Lehmann's bounds on three ¹Σ⁺ levels of BeH₃⁵⁺ (line, R = 2.5 bohr)

Two electrons move in the continuum around fixed nuclei: H(1), Be, H(2) and H(3) lie on a line in that order, with spacing R, where R = 2.5. In atomic units Ĥ = h₁ + h₂ + 1/r₁₂, with h = −∇²/2 − 1/r_H(1) − 4/r_Be − 1/r_H(2) − 1/r_H(3). Energies omit the nuclear repulsion, 1/2.5 + 2·4/2.5 + 1/5 + 4/5 + 1/7.5 ≈ 4.733. The point group is C∞v, of whose rotations about the z axis only multiples of 45° are used to sort the states. In the sector ¹Σ⁺ (totally symmetric), the levels are E₀ ≤ E₁ ≤ …, with each multiplet counted once. Enclose the lowest few together.

Energy bounds are rounded outwards (lower ones and ρ down, upper ones up), and certified gaps are rounded up. Heights above E₀ and their percentages come from the printed bounds.

The states of h below −1.58 are counted by the eigenvalues above 1 of its Birman–Schwinger kernel. Expanding that in 1540 Sturmians, with a bound on the rest, shows that eigenvalue number 16 is at most 0.958, so there are only 15: 7×σ + 3×π + δ. Gaussian orbitals |i⟩ approximate those, and 7×σ + 3×π + δ more allow for correlation. Bounds on their residuals prove h ≥ Σ eᵢ|i⟩⟨i| − 1.58(1 − P), where P projects on all 30. These are the main ones used below, with their radius about the centre of charge, their mean inverse distance from each kind of centre (which shows where they sit) and their e:

orbital | √⟨r²⟩ | ⟨1/r_H(1)⟩ | ⟨1/r_Be⟩ | ⟨1/r_H(2)⟩ | ⟨1/r_H(3)⟩ | e
1σ | 0.835 | 0.40 | 4.00 | 0.40 | 0.20 | −9.003
2σ | 1.39 | 0.35 | 0.91 | 0.64 | 0.24 | −3.146
3σ | 2.03 | 0.57 | 0.96 | 0.34 | 0.18 | −3.026
4σ | 2.3 | 0.25 | 0.55 | 1.05 | 0.39 | −2.359
5σ | 3.1 | 1.07 | 0.56 | 0.27 | 0.17 | −2.129
6σ | 3.9 | 0.21 | 0.31 | 0.49 | 0.87 | −1.793
7σ | 3.3 | 0.28 | 0.48 | 0.34 | 0.34 | −1.654

Without repulsion a configuration has its bare energy, the sum of its e. A state with an electron outside P is only known to lie above −9.003 − 1.58 = −10.583, a ceiling on every bound from these orbitals. Bazley's projection restores part of the repulsion: by Cauchy–Schwarz, 1/r₁₂ is at least the operator that is (Q r₁₂ Q)⁻¹ on a set Q of configurations and 0 elsewhere, so that replacement lowers every level.

Alone in Q, a configuration is lifted by 1/⟨r₁₂⟩, which is less than its true ⟨1/r₁₂⟩, while the others stay at their bare energies. The lowest few are:

sector | configuration | bare | ⟨r₁₂⟩ | bare + 1/⟨r₁₂⟩ | ⟨1/r₁₂⟩
¹Σ⁺ | (1σ)² | −9.003 − 9.003 = −18.006 | 0.5467 | −16.18 | 2.50
¹Σ⁺ | 1σ 2σ | −9.003 − 3.146 = −12.149 | 1.459 | −11.46 | 0.931
¹Σ⁺ | 1σ 3σ | −9.003 − 3.026 = −12.029 | 1.557 | −11.39 | 0.908
¹Σ⁺ | 1σ 4σ | −9.003 − 2.359 = −11.362 | 2.566 | −10.97 | 0.541
¹Σ⁺ | 1σ 5σ | −9.003 − 2.129 = −11.132 | 2.441 | −10.72 | 0.561
¹Σ⁺ | 1σ 6σ | −9.003 − 1.793 = −10.796 | 4.181 | −10.56 | 0.317
¹Σ⁺ | 1σ 7σ | −9.003 − 1.654 = −10.657 | 3.149 | −10.34 | 0.458

That projection supplies a ρ ≤ Eₙ. Take the lowest n Ritz functions ψ of K correlated Gaussians, with upper bounds λ and residuals r = (Ĥ − λ)ψ. If their matrix of (Ĥ − x)(Ĥ − ρ) has k negative eigenvalues, then at least k levels lie between x and ρ, so Eₙ₋ₖ > x. That is Lehmann's bound. Even with half its kinetic energy, h is certified to stay above −19.7. So with T the electrons' kinetic energy and any s > 0, Ĥ + c ≥ (T + s)/2 for c = 39.4 + s/2. Dividing the product by Ĥ + c gives a weighted bound, in which (ρ + c)μ takes the place of ‖r‖² when x is near λ, for a certified μ ≥ 2⟨r|(T + s)⁻¹|r⟩. For comparison, "one by one" estimates the gap from applying that to single functions from the top down, each taking as its ρ the better of the result for the level above and Bazley's bound on it.

¹Σ⁺ has 14·15/2 (σ⊗σ) + 6·7/2 (π⊗π) + 2·3/2 (δ⊗δ) = 129 configurations. With Q made from the lowest orbitals:

orbitals | size of Q | E₀ ≥ | E₁ ≥ | E₂ ≥ | E₃ ≥
1 | 1 | −16.177 | −12.149 | −12.029 | −11.362
2 | 3 | −16.170 | −12.029 | −11.460 | −11.362
3 | 6 | −16.133 | −11.469 | −11.362 | −11.349
5 | 7 | −16.130 | −11.468 | −11.362 | −11.347
7 | 16 | −16.116 | −11.454 | −11.334 | −10.905
15 | 35 | −16.102 | −11.445 | −11.321 | −10.894
21 | 77 | −16.055 | −11.429 | −11.297 | −10.867
30 | 129 | −15.817 | −11.406 | −11.259 | −10.840

Take n = 3, ρ = −10.84, s = 10 and c = 44.4. In brackets is each Ritz value's gap to its weighted lower bound, with both rounded outwards:

K | λ₀ | λ₁ | λ₂ | seconds
12 | −15.623 (5.225) | −11.244 (5.516) | −11.151 (4.865) | 0.5
24 | −15.647 (0.157) | −11.356 (2.950) | −11.217 (2.249) | 1.1
48 | −15.654 (0.025) | −11.385 (0.620) | −11.236 (0.544) | 2.6
96 | −15.6555 (0.0034) | −11.390 (0.058) | −11.239 (0.064) | 8.6
192 | −15.65574 (0.00025) | −11.3911 (0.0050) | −11.2394 (0.0073) | 29
384 | −15.655754 (0.000053) | −11.39113 (0.00078) | −11.23948 (0.00093) | 120

At K = 384, the certified gaps compare with the estimates from the matrix's diagonal alone:

level | ‖r‖²/(ρ − λ) | unweighted gap | μ(ρ + c)/(ρ − λ) | weighted gap | one by one
E₀ | 1.24/4.815754 ≈ 0.26 | 0.27 | 7.35×10⁻⁶·33.56/4.815754 ≈ 5.1×10⁻⁵ | 0.000053 | 5.7×10⁻⁵
E₁ | 1.54/0.55113 ≈ 2.8 | 3.4 | 1.27×10⁻⁵·33.56/0.55113 ≈ 0.00077 | 0.00078 | 0.0028
E₂ | 1.40/0.39948 ≈ 3.5 | 3.0 | 1.10×10⁻⁵·33.56/0.39948 ≈ 0.00092 | 0.00093 | 0.00092

level | leading configurations (uncertified) | best enclosure | height above E₀
E₀ | (1σ)² 98% | [−15.655807, −15.655754] | —
E₁ | 1σ 2σ 78%, 1σ 4σ 13% | [−11.39191, −11.39113] | [4.263844, 4.264677] (±0.0098%)
E₂ | 1σ 3σ 82%, 1σ 5σ 8% | [−11.24041, −11.23948] | [4.415344, 4.416327] (±0.011%)